Three spins coupled to two boson modes

X and Z are Pauli matrices, a string is a product of them, and a₁ and a₂ annihilate bosons. Enclose the lowest eigenvalue E₀ of
  (a) H = −Z₁Z₃ − X₁ − 4X₂ − 3X₃ + a₁†a₁ + (a₁ + a₁†)(2Z₁ + Z₂ + Z₃) + a₂†a₂ + (a₂ + a₂†)(2Z₁ + Z₃)
  (b) H = −Z₁Z₃ − X₁ − 2X₂ − 2X₃ + 4a₁†a₁ + (a₁ + a₁†)(2Z₁ + Z₂ + Z₃) + 2a₂†a₂ + (a₂ + a₂†)(2Z₁ + Z₃)
  (c) H = −2Z₁Z₃ − 4X₁ − 3X₂ − 3X₃ + a₁†a₁ + (a₁ + a₁†)(Z₁ + 2Z₂ + Z₃) + a₂†a₂ + (a₂ + a₂†)(Z₁ + 2Z₃)
  (d) H = −2Z₁Z₃ − 2X₁ − 3X₂ − X₃ + a₁†a₁ + (a₁ + a₁†)(Z₁ + Z₂ + Z₃) + 2a₂†a₂ + (a₂ + a₂†)(2Z₁ − Z₃)

Bounds are rounded outwards (lower ones down, upper ones up). Percentages come from the rounded numbers as printed.

(a) A mode of frequency ω that couples to a spin operator Q has ωa†a + (a + a†)Q = ω(a + Q/ω)†(a + Q/ω) − Q²/ω. The first term is nonnegative, and is dropped. Here Q²/ω is
  (2Z₁ + Z₂ + Z₃)²/1 = 6 + 4Z₁Z₂ + 4Z₁Z₃ + 2Z₂Z₃, for a₁
  (2Z₁ + Z₃)²/1 = 5 + 4Z₁Z₃, for a₂
so H ≥ −11 + K, with K = −9Z₁Z₃ − X₁ − 4X₂ − 3X₃ − 4Z₁Z₂ − 2Z₂Z₃. On any set of mutually anticommuting strings P, Σ⟨P⟩² ≤ 1, because the operator Σ⟨P⟩P has the mean Σ⟨P⟩² and squares to that same number. These inequalities can be added with weights. The weighted sets
  2 × {X₂, Z₁Z₂}
  1 × {Z₁Z₃, X₁}
  3 × {Z₁Z₃, X₃}
  1 × {X₂, Z₂Z₃}
add up to 4⟨Z₁Z₃⟩² + ⟨X₁⟩² + 3⟨X₂⟩² + 3⟨X₃⟩² + 2⟨Z₁Z₂⟩² + ⟨Z₂Z₃⟩² ≤ 7. By Cauchy–Schwarz, with each squared coupling divided by its coefficient in that sum,
  ⟨K⟩² ≤ 7·(81/4 + 1 + 16/3 + 9/3 + 16/2 + 4) = 3493/12,
so E₀ ≥ −28.0612.

For an upper bound, give the spins (⟨Z⟩, ⟨X⟩) = (−1, 0), (−0.8, 0.6), (−0.96, 0.28), so that ⟨Q⟩ is −3.76 for a₁ and −2.96 for a₂. A coherent state with a = −⟨Q⟩/ω adds −⟨Q⟩²/ω, and ⟨H⟩ = −(−1)·(−0.96) − 4·0.6 − 3·0.28 − 14.1376 − 8.7616 = −27.0992.

Hence −28.0612 ≤ E₀ ≤ −27.0992, a gap of 3.5% of the trial energy's depth below the mean over all spin states with no bosons (at 0).

(b) Here Q²/ω is
  (2Z₁ + Z₂ + Z₃)²/4 = 3/2 + Z₁Z₂ + Z₁Z₃ + (1/2)Z₂Z₃, for a₁
  (2Z₁ + Z₃)²/2 = 5/2 + 2Z₁Z₃, for a₂
so H ≥ −4 + K, with K = −4Z₁Z₃ − X₁ − 2X₂ − 2X₃ − Z₁Z₂ − (1/2)Z₂Z₃. The weighted sets
  2 × {X₂, Z₁Z₂}
  2 × {Z₁Z₃, X₁}
  4 × {Z₁Z₃, X₃}
  1 × {X₂, Z₂Z₃}
add up to 6⟨Z₁Z₃⟩² + 2⟨X₁⟩² + 3⟨X₂⟩² + 4⟨X₃⟩² + 2⟨Z₁Z₂⟩² + ⟨Z₂Z₃⟩² ≤ 9. By Cauchy–Schwarz,
  ⟨K⟩² ≤ 9·(16/6 + 1/2 + 4/3 + 4/4 + 1/2 + (1/4)/1) = 225/4,
so E₀ ≥ −23/2 = −11.5.

For an upper bound, give the spins (⟨Z⟩, ⟨X⟩) = (1, 0), (0.6, 0.8), (0.96, 0.28), so that ⟨Q⟩ is 3.56 for a₁ and 2.96 for a₂. Then ⟨H⟩ = −0.96 − 2·0.8 − 2·0.28 − 0.25·12.6736 − 0.5·8.7616 = −10.6692.

Hence −11.5 ≤ E₀ ≤ −10.6692, a gap of 7.8% of the trial energy's depth below the mean over all spin states with no bosons (at 0).

(c) Here Q²/ω is
  (Z₁ + 2Z₂ + Z₃)²/1 = 6 + 4Z₁Z₂ + 2Z₁Z₃ + 4Z₂Z₃, for a₁
  (Z₁ + 2Z₃)²/1 = 5 + 4Z₁Z₃, for a₂
so H ≥ −11 + K, with K = −8Z₁Z₃ − 4X₁ − 3X₂ − 3X₃ − 4Z₁Z₂ − 4Z₂Z₃. The weighted sets
  3 × {X₁, Z₁Z₂}
  1 × {X₂, Z₁Z₂}
  3 × {Z₁Z₃, X₁}
  5 × {Z₁Z₃, X₃}
  4 × {X₂, Z₂Z₃}
add up to 8⟨Z₁Z₃⟩² + 6⟨X₁⟩² + 5⟨X₂⟩² + 5⟨X₃⟩² + 4⟨Z₁Z₂⟩² + 4⟨Z₂Z₃⟩² ≤ 16. By Cauchy–Schwarz,
  ⟨K⟩² ≤ 16·(64/8 + 16/6 + 9/5 + 9/5 + 16/4 + 16/4) = 5344/15,
so E₀ ≥ −29.8751.

For an upper bound, give the spins (⟨Z⟩, ⟨X⟩) = (−0.96, 0.28), (−0.96, 0.28), (−1, 0), so that ⟨Q⟩ is −3.88 for a₁ and −2.96 for a₂. Then ⟨H⟩ = −2·(−0.96)·(−1) − 4·0.28 − 3·0.28 − 15.0544 − 8.7616 = −27.696.

Hence −29.8751 ≤ E₀ ≤ −27.696, a gap of 7.9% of the trial energy's depth below the mean over all spin states with no bosons (at 0).

(d) Here Q²/ω is
  (Z₁ + Z₂ + Z₃)²/1 = 3 + 2Z₁Z₂ + 2Z₁Z₃ + 2Z₂Z₃, for a₁
  (2Z₁ − Z₃)²/2 = 5/2 − 2Z₁Z₃, for a₂
so H ≥ −11/2 + K, with K = −2Z₁Z₃ − 2X₁ − 3X₂ − X₃ − 2Z₁Z₂ − 2Z₂Z₃. The weighted sets
  1 × {X₁, Z₁Z₂}
  1 × {X₂, Z₁Z₂}
  1 × {Z₁Z₃, X₁}
  1 × {Z₁Z₃, X₃}
  2 × {X₂, Z₂Z₃}
add up to 2⟨Z₁Z₃⟩² + 2⟨X₁⟩² + 3⟨X₂⟩² + ⟨X₃⟩² + 2⟨Z₁Z₂⟩² + 2⟨Z₂Z₃⟩² ≤ 6. By Cauchy–Schwarz,
  ⟨K⟩² ≤ 6·(4/2 + 4/2 + 9/3 + 1 + 4/2 + 4/2) = 72,
so E₀ ≥ −11/2 − 6√2 ≥ −13.9853.

For an upper bound, give the spins (⟨Z⟩, ⟨X⟩) = (0.96, 0.28), (0.8, 0.6), (0.96, 0.28), so that ⟨Q⟩ is 2.72 for a₁ and 0.96 for a₂. Then ⟨H⟩ = −2·0.96·0.96 − 2·0.28 − 3·0.6 − 0.28 − 7.3984 − 0.5·0.9216 = −12.3424.

Hence −13.9853 ≤ E₀ ≤ −12.3424, a gap of 13% of the trial energy's depth below the mean over all spin states with no bosons (at 0).